Rotational levels of ³¹P¹⁶O⁻ up to J = 80

For the ³Σ⁻ state of ³¹P¹⁶O⁻, with electron spin ignored, let ρ = r/(1.555 Å) > 0 be the scaled bond length and z = 1 − 1/ρ. At rotational quantum number J, in cm⁻¹,

H_J = 0.6609(−d²/dρ² + J(J + 1)/ρ²) + V, V = 395800z² − 420000z³ − 281000z⁴ − 235000z⁵ + 7300000z⁶.

The constant B = 0.6609 belongs to the reduced mass 10.548 u. V was fitted to CCSD(T)/def2-TZVPPD energies from 1.36 to 1.87 Å (rms error 3 cm⁻¹ about its unrounded minimum) and made to keep a single well outside that range; the rounded numbers define H_J.

Bound the lowest eigenvalue E(J) for J ≤ 80, and the rotational constant B₀ = 0.6609⟨1/ρ²⟩ of the J = 0 state. All claims are about this model, not about experiment.

Bounds, including the coefficients of linear ones, the range of B₀'s percentage change and any figure marked "at least", are rounded outwards (lower ones down, upper ones up). Gaps and percentages come from the printed numbers.

By Sturm's theorem V ≥ 296500(z − 0.0003)² − 0.2 for all z < 1. The right side is Kratzer's potential, 296500/ρ² − 592822.1/ρ + 296321.9. Its 1/ρ² term joins the centrifugal one, leaving a Coulomb problem at any J. With g = 296500/0.6609 = 448630.655 and n = ½ + √(g + (J + ½)²),

E(J) ≥ 296500·0.9997²·(1 − g/n²) − 0.2.

At J = 0, n = 670.299153 and E ≥ 441; at J = 80, n = 675.119082 and E ≥ 4651. The curve 295000z², also under V and with its own g = 446361.023, gives a lower bound β on the next level when n is raised by 1.

Trial functions ρ^p exp(−bρ) have rational moments. For J = 0 take p = 771.8 and b = 770, so that (1543.6 − k)⟨zᵏ⁺¹⟩ = (3.6 − 2k)⟨zᵏ⟩ + k⟨zᵏ⁻¹⟩ and ⟨z⟩ = 0.00233, ⟨z²⟩ = 0.000650675, ⟨z³⟩ = 2.857×10⁻⁶, ⟨z⁴⟩ = 1.26×10⁻⁶, ⟨z⁵⟩ = 3.81×10⁻⁹ and ⟨z⁶⟩ = 4.09×10⁻⁹. The kinetic energy is 0.6609·770²/1542.6 = 254.018 and ⟨V⟩ = 257.537 − 1.200 − 0.355 − 0.001 + 0.030. The sum ε, rounded up below, is an upper bound, and with the variance σ² Temple's lower bound is ε − σ²/(β − ε).

J | Kratzer's bound | p | b | ε | σ² | β | Temple's bound
0 | 441 | 771.8 | 770 | 510.03 | 292 | 1320 | 509.66
20 | 718 | 772.3 | 770 | 786.31 | 290 | 1595 | 785.94
40 | 1518 | 769.9 | 766 | 1586.60 | 292 | 2393 | 1586.23
60 | 2834 | 766.5 | 760 | 2904.43 | 295 | 3703 | 2904.05
80 | 4651 | 763.1 | 753 | 4729.06 | 294 | 5513 | 4728.67

At J = 80 the gap between the bounds, relative to the rotational energy 4219, is 1.9% with Kratzer's curve (200 ms) and 0.0092% with Temple's (60 ms, given β). Mixing in the powers ρ^(p−2) to ρ^(p+2) gives [4728.95064, 4728.95084], or 4.7×10⁻⁶% (4 ms, given β, p and b), and with ρ^(p−4) to ρ^(p+4) the gap is 2.4×10⁻⁷% (8 ms). Those nine functions give 509.93453 ≤ E(0) ≤ 509.93454, 786.20603 ≤ E(20) ≤ 786.20604, 1586.49624 ≤ E(40) ≤ 1586.49625, 2904.32535 ≤ E(60) ≤ 2904.32536 and 4728.95081 ≤ E(80) ≤ 4728.95082.

H_J is linear in λ = J(J + 1), so E is a minimum of linear functions and concave in λ. It lies above the chord from λ = 0 to 6480, and below the line given by the J = 0 trial function, whose ⟨1/ρ²⟩ is 1540²/(1543.6·1542.6). For all 81 values of J at once,

509.93 + 0.651082λ ≤ E(J) ≤ 510.03 + 0.658248λ.

At J = 40 (λ = 1640) this reads 1577.70448 ≤ E ≤ 1589.55672. The chord loses 8.8 there, against 68 for Kratzer's curve.

B₀ is the slope at λ = 0, so it lies between the slopes of the chords on either side. The operator is just as well defined for the unphysical λ = ±¼. Thirteen functions give E ≥ 509.769975828 at λ = −¼, E ≤ 509.934539310 at 0 and E ≥ 510.099102652 at ¼, so 0.65825336 ≤ B₀ ≤ 0.65825393. Zero-point motion thus changes the rotational constant of ³¹P¹⁶O⁻ by −0.4005% to −0.4003%. Dunham's first-order estimate, with ω = 2√(0.6609·395800) and a₁ = −420000/395800 − 2, is B + 3B²(1 + a₁)/ω = 0.65825963, too high by at least 5.6×10⁻⁶.

Concavity also makes the rigid rotor E(0) + B₀λ an upper bound. Its certified excess, beside the usual centrifugal estimate (0.6609²/395800)λ², is:

J | excess | estimate
20 | [0.19490, 0.19517] | 0.194668
40 | [2.97379, 2.97475] | 2.96813
60 | [14.8164, 14.8186] | 14.7828
80 | [46.4654, 46.4692] | 46.339

At J = 80 the estimate is too low by at least 0.12.

Gaps and ratios use the printed bounds unless stated. Intermediate decimals and uncertified values are each rounded from full precision.